Intermediate Hamiltonians for the Buckingham polarization potential

In the continuum in three dimensions, H = −∇² + V(r) (ħ = 1, mass ½), with V(r) = −6/(1 + r²)². Bound the lowest level E with ℓ = 0, by splitting off a solvable Coulomb Hamiltonian H₀ and projecting the rest on N functions. Errors, in brackets, are relative to the binding energy.

Bounds are rounded outwards (lower ones down, upper ones up), and the Sturmians' κ and Z in the safe direction. Errors come from the printed numbers.

Write H = H₀ + W with W > 0. By Cauchy–Schwarz, W ≥ Σ|i⟩(B⁻¹)ᵢⱼ⟨j| for any N functions, where Bᵢⱼ = ⟨i|1/W|j⟩. Bazley takes H₀'s lowest eigenstates, so the levels are bounded below by those of an N×N matrix, but capped at the first level of H₀ that is left out. Ritz's upper bound uses ⟨i|W|j⟩ in place of B⁻¹. Integrals and eigenvalues are enclosed in interval arithmetic, and errors are measured from the middle of a validated node count's interval. The tables give that matrix's lowest eigenvalue, the cap, and the resulting bounds.

For ℓ = 0, −0.33926 < E < −0.33925. The base potential −2/r leaves W = 2/r − 6/(1 + r²)². H₀'s levels begin −1, −1/4 and −1/9, and its first two reduced radial functions are r e^(−r) and (1 − r/2)r e^(−r/2). In the first, ⟨1/W⟩ ≈ 2.47904, whose inverse 0.403382 replaces ⟨W⟩ ≈ 0.680835. For N = 2, with normalized functions, B ≈ [[2.47904, 0.217758], [0.217758, 3.21186]] and B⁻¹ ≈ [[0.405799, −0.0275124], [−0.0275124, 0.313211]].
N | matrix's lowest | cap | lower | Ritz
1 | −0.5966 | −1/4 | −0.597 (76%) | −0.319 (6.0%)
2 | −0.5954 | −1/9 | −0.596 (76%) | −0.321 (5.4%)
3 | −0.5948 | −1/16 | −0.595 (75%) | −0.321 (5.4%)
4 | −0.5946 | −0.04 | −0.595 (75%) | −0.321 (5.4%)
6 | −0.5943 | −1/49 | −0.595 (75%) | −0.321 (5.4%)

The deeper base −9.5/r, tuned for N = 6, has the levels −361/16, −361/64 and −361/144. In its lowest state, ⟨1/W⟩ ≈ 0.0399897, whose inverse 25.0064 replaces ⟨W⟩ ≈ 40.2490. For N = 2, with normalized functions, B ≈ [[0.0399897, −0.0151292], [−0.0151292, 0.148831]] and B⁻¹ ≈ [[26.0066, 2.64366], [2.64366, 6.98777]].
N | matrix's lowest | cap | lower | Ritz
1 | 2.444 | −361/64 | −5.65 (1570%) | 17.7 (5320%)
2 | −0.4484 | −361/144 | −2.51 (640%) | −0.106 (69%)
3 | −0.4879 | −361/256 | −1.42 (319%) | −0.249 (27%)
4 | −0.4884 | −0.9025 | −0.903 (166%) | −0.258 (24%)
6 | −0.4884 | −361/784 | −0.489 (44%) | −0.258 (24%)
The cap sets the lower bound on E at N = 1, 2, 3 and 4.

Bound Coulomb states are not complete, but the Sturmians Sₙ, which are r e^(−κr) times Laguerre polynomials orthonormal in the weight 1/r, are. With a base −Z/r, they make H₀ + κ² diagonal, with entries 2κ(n + 1) − Z for n = 0, 1, …. Projecting W on Sₙ/r then proves E ≥ −κ² if that diagonal plus B⁻¹ is positive, and no omitted entry is negative. Any Z ≥ 2 keeps W positive, and Z is taken about as large as the omitted entries allow. The Ritz column uses its own κ, at which −κ² is its result. For N = 1, κ = 0.659 and Z = 2.63 give the entries −1.312 and 0.006, and B⁻¹ ≈ 1.31253 lifts the first to 0.00053. For N = 2, κ = 0.616 and Z = 3.6 give the entries −2.368, −1.136 and 0.096. Then B ≈ [[0.409255, 0.0818098], [0.0818098, 0.357665]], and the sum [[0.192541, −0.585680], [−0.585680, 1.79388]] has determinant 0.0024.
N | κ | Z | lower | Sturmian Ritz | time
1 | 0.659 | 2.63 | −0.435 (28%) | none found | 0.1 s
2 | 0.616 | 3.6 | −0.380 (12%) | −0.276 (19%) | 0.4 s
3 | 0.601 | 4.7 | −0.362 (6.7%) | −0.321 (5.4%) | 0.6 s
4 | 0.593 | 5.9 | −0.352 (3.8%) | −0.324 (4.5%) | 0.9 s
6 | 0.5859 | 8.1 | −0.3433 (1.2%) | −0.326 (3.9%) | 1.3 s
From below, one Sturmian beats the best result with six bound states.